Consistent marginals for the spin-1 Heisenberg chain with four-spin exchange

Each site n ∈ ℤ has a spin Sₙ of length 1 (ħ = 1), and

H = Σₙ [Sₙ·Sₙ₊₁ − 0.1 (Sₙ·Sₙ₊₁)(Sₙ₊₂·Sₙ₊₃)].

Bound the ground-state energy per site, e, by requiring a cluster's density matrix to look translation invariant.

Gaps and percentages come from the printed, rounded numbers.

On S₁…S₅, sharing each term equally among its copies gives

K = (1/4) (S₁·S₂ + S₂·S₃ + S₃·S₄ + S₄·S₅) − (1/20) [(S₁·S₂)(S₃·S₄) + (S₂·S₃)(S₄·S₅)],

whose translates add up to H. The lowest sectors of K begin at −1.487 for total spin 0 (6 multiplets), −1.6790 for 1 (15) and −1.201 for 2 (15). So e ≥ −1.6790 (bounds are verified and rounded outwards). Averaged over translations, the true state has the same reduced density matrix (marginal) on S₁…S₄ and S₂…S₅, and minimizing ⟨K⟩ under that condition raises the bound to −1.6588. To see what matters, each row below requires one more operator to have the same mean on all its copies in the cluster. Each was picked for its gain and simplicity, from up to 13 tried at that step.

operator | copies' means in the previous optimal density matrix | e ≥ | part of the full gain so far
Sₙ·Sₙ₊₁ | −1.57, −1.34, −1.34, −1.57 | −1.6596 | 96%
(Sₙ·Sₙ₊₁)² | 2.529, 2.558, 2.558, 2.529 | −1.6588 | 100%

The multipliers of these conditions add terms that cancel between translates. Rounded, they give the certificate

K′ = 0.1 S₁·S₂ + 0.4 S₂·S₃ + 0.4 S₃·S₄ + 0.1 S₄·S₅ − 0.05 (S₁·S₂)(S₃·S₄) − 0.05 (S₂·S₃)(S₄·S₅) − 0.02 (S₁·S₂)² + 0.02 (S₂·S₃)² + 0.02 (S₃·S₄)² − 0.02 (S₄·S₅)².

The lowest sectors of K′ begin at −1.522 for total spin 0, −1.6599 for 1 and −1.328 for 2. So e ≥ −1.6599. The last row's −1.6588 uses the multipliers before rounding, in a separate certificate.

Matrix-product states of bond dimension χ give e ≤ −1.532 (χ = 2), −1.568 (χ = 4), −1.604 (χ = 8) and −1.605 (χ = 16 to 32). The best product state found has −1.100, so the correlation energy is about 0.505. The table's three lower bounds impose no condition, equal means for the terms of H, and equal marginals. The gap from the third to −1.605 is given relative to the correlation energy.

cluster | states | no condition | terms of H | marginals | gap | time
S₁…S₄ | 81 | −1.892 | −1.771 | −1.771 | 33% | 0.07 s
S₁…S₅ | 243 | −1.6790 | −1.6596 | −1.6588 | 11% | 0.1 s
S₁…S₆ | 729 | −1.715 | −1.6592 | −1.6588 | 11% | 0.2 s
S₁…S₇ | 2187 | −1.655 | −1.631 | −1.630 | 5.0% | 4 s

Hence −1.630 ≤ e ≤ −1.605. The lower bound comes from the marginals on S₁…S₇, by a separate certificate that is not printed. On S₁…S₇, operators outside H close 4% of the gap left at −1.631.

uncertified mean | optimum on 5 spins | on 7 | trial state
Sₙ·Sₙ₊₁ | −1.435 | −1.416 | −1.401
(Sₙ·Sₙ₊₁)(Sₙ₊₂·Sₙ₊₃) | 2.240 | 2.134 | 2.044
(Sₙ·Sₙ₊₁)² | 2.544 | 2.481 | 2.398

The optimum has entropy 1.58 bits on S₁…S₅ but 2.00 on S₁…S₄, a drop that no translation-invariant state can have. On S₁…S₇ the drop is 0.44 bits.

With coefficient g on O = (Sₙ·Sₙ₊₁)(Sₙ₊₂·Sₙ₊₃), equal marginals within S₁…S₆ and freshly optimized trial states with χ ≤ 16 give:

g | e ≥ | e ≤ | product state | gap | ⟨O⟩ at the optimum | in the trial state
−0.05 | −1.548 | −1.503 | −1.050 | 9.9% | 2.225 | 2.036
−0.1 | −1.6588 | −1.605 | −1.100 | 11% | 2.240 | 2.044
−0.15 | −1.772 | −1.707 | −1.150 | 12% | 2.252 | 2.049
−0.2 | −1.884 | −1.809 | −1.200 | 12% | 2.263 | 2.054
−0.3 | −2.112 | −2.015 | −1.300 | 14% | 2.280 | 2.062